Excited levels of a Coulomb-plus-logarithmic potential for bottomonium, bounded by tangent power laws

In the continuum in three dimensions, H = −0.2∇² + V(r), in GeV and GeV⁻¹, for two quarks of mass 5, with V(r) = −0.1/r + 0.6 ln r. A level (n,ℓ) has n radial nodes and angular momentum ℓ. Bound (0,5), (1,4), (2,2), (0,6), (2,3), (0,8), (6,0), (2,8) and (0,12), with errors relative to each level's kinetic energy.

Bounds are rounded outwards (lower ones down, upper ones up). Errors and gaps come from the printed numbers.

Here V′ = 0.1/r² + 0.6/r is positive, and V″ = −0.2(1 + 3r)/r³. If V is a convex function of h(r), each tangent c + a h lies below V and bounds every level from below, by min–max. Concavity gives upper bounds. Any contact radius t is valid. The tables round the best t, and give the tangent's a and c, the level in the potential a h, and the bound that results. Errors are measured from the middle of the node count's intervals, in the last table.

For h = −1/r, rV″ + 2V′ = 0.6/r is positive, so V is convex in h. Then a = 0.1 + 0.6t and c = 0.6(1 + ln(t)). The Coulomb levels give E ≥ c − 1.25a²/N², with N = n + ℓ + 1. This is best where t³V′ = 0.1t + 0.6t² equals 0.4N².
level | N | t | a | c | level of a h | lower | error
(0,5) | 6 | 4.8 | 2.980 | 1.5412 | −0.3083 | 1.232 | 6.9%
(1,4) | 6 | 4.8 | 2.980 | 1.5412 | −0.3083 | 1.232 | 20%
(2,2) | 5 | 4 | 2.500 | 1.4318 | −0.3125 | 1.119 | 40%
(0,6) | 7 | 5.6 | 3.460 | 1.6337 | −0.3054 | 1.328 | 5.8%
(2,3) | 6 | 4.8 | 2.980 | 1.5412 | −0.3083 | 1.232 | 34%
(0,8) | 9 | 7.3 | 4.480 | 1.79272 | −0.30973 | 1.482 | 4.8%
(6,0) | 7 | 5.6 | 3.460 | 1.6337 | −0.3054 | 1.328 | 74%
(2,8) | 11 | 8.9 | 5.440 | 1.9116 | −0.3057 | 1.605 | 19%
(0,12) | 13 | 10.5 | 6.4000 | 2.01083 | −0.30296 | 1.7078 | 3.2%

For h = r², rV″ − V′ = −0.3/r² − 1.2/r is negative, so V is concave in h. Then a = 0.05(1 + 6t)/t³ and c = 0.15(−1/t − 2 + 4 ln(t)). The oscillator gives E ≤ c + M√(0.2a), with M = 4n + 2ℓ + 3. This is best where t³V′ = 0.1t + 0.6t² equals 0.1M².
level | M | t | a | c | level of a h | upper | error
(0,5) | 13 | 5.2 | 0.01145 | 0.6603 | 0.6221 | 1.283 | 9.5%
(1,4) | 15 | 6 | 0.008565 | 0.7501 | 0.6208 | 1.371 | 25%
(2,2) | 15 | 6 | 0.008565 | 0.7501 | 0.6208 | 1.371 | 41%
(0,6) | 15 | 6 | 0.008565 | 0.7501 | 0.6208 | 1.371 | 8.1%
(2,3) | 17 | 6.9 | 0.006453 | 0.8372 | 0.6107 | 1.448 | 36%
(0,8) | 19 | 7.7 | 0.005169 | 0.9053 | 0.6109 | 1.517 | 6.6%
(6,0) | 27 | 10.9 | 0.002564 | 1.1195 | 0.6114 | 1.731 | 56%
(2,8) | 27 | 10.9 | 0.002564 | 1.1195 | 0.6114 | 1.731 | 22%
(0,12) | 27 | 10.9 | 0.002564 | 1.1195 | 0.6114 | 1.731 | 4.5%

For h = ln r, rV″ + V′ = −0.1/r² is negative, so V is concave in h. Then a = 0.1/t + 0.6 and c = −0.1(1 + ln(t))/t. By scaling, E ≤ c + a[ε − ½ ln(5a)], where ε is a node-count bound for −∇² + ln r.
level | ε | t | a | c | level of a h | upper | error
(0,5) | 2.6727 | 5 | 0.6200000 | −0.0521888 | 1.3063393 | 1.25416 | 0.21%
(1,4) | 2.7416 | 5.3 | 0.618868 | −0.05033 | 1.34716 | 1.2969 | 0.61%
(2,2) | 2.6625 | 4.9 | 0.620408 | −0.05284 | 1.30067 | 1.2479 | 1.4%
(0,6) | 2.822 | 5.8 | 0.6172414 | −0.047549 | 1.394057 | 1.34651 | 0.16%
(2,3) | 2.8105 | 5.7 | 0.617544 | −0.04808 | 1.38749 | 1.3395 | 0.99%
(0,8) | 3.0668 | 7.4 | 0.6135135 | −0.040561 | 1.537684 | 1.49713 | 0.11%
(6,0) | 3.1792 | 8.3 | 0.612048 | −0.03755 | 1.60354 | 1.5660 | 2.3%
(2,8) | 3.3385 | 9.8 | 0.6102041 | −0.033494 | 1.696832 | 1.66334 | 0.30%
(0,12) | 3.4275 | 10.7 | 0.6093458 | −0.031498 | 1.749106 | 1.71761 | 0.061%

A validated node count gives the true levels. They are shown with the gap between the best bounds above and the uncertified kinetic energy and mean radius:
level | E between | envelope gap | ⟨T⟩ | ⟨r⟩
(0,5) | 1.253507 and 1.253508 | 7.1% | 0.310 | 5.13
(1,4) | 1.29500 and 1.29501 | 21% | 0.310 | 5.74
(2,2) | 1.24354 and 1.24355 | 41% | 0.312 | 5.53
(0,6) | 1.346011 and 1.346012 | 6.0% | 0.309 | 5.94
(2,3) | 1.33642 and 1.33643 | 35% | 0.310 | 6.36
(0,8) | 1.496803 and 1.496804 | 4.9% | 0.307 | 7.58
(6,0) | 1.55886 and 1.55887 | 77% | 0.310 | 9.63
(2,8) | 1.662425 and 1.662426 | 19% | 0.306 | 10.5
(0,12) | 1.717424 and 1.717425 | 3.2% | 0.305 | 10.8

Of the eight steps between these levels in order of energy, the envelopes prove (0,6) < (0,8), (6,0) < (2,8) and (2,8) < (0,12). Convexity in −1/r itself (Baumgartner–Grosse–Martin) puts (1,4) above (0,5) and (2,3) above (1,4), in fact by 0.041 and 0.041. Concavity in r² puts (2,2) below (1,4) and (1,4) below (0,6), in fact by 0.051 and 0.051.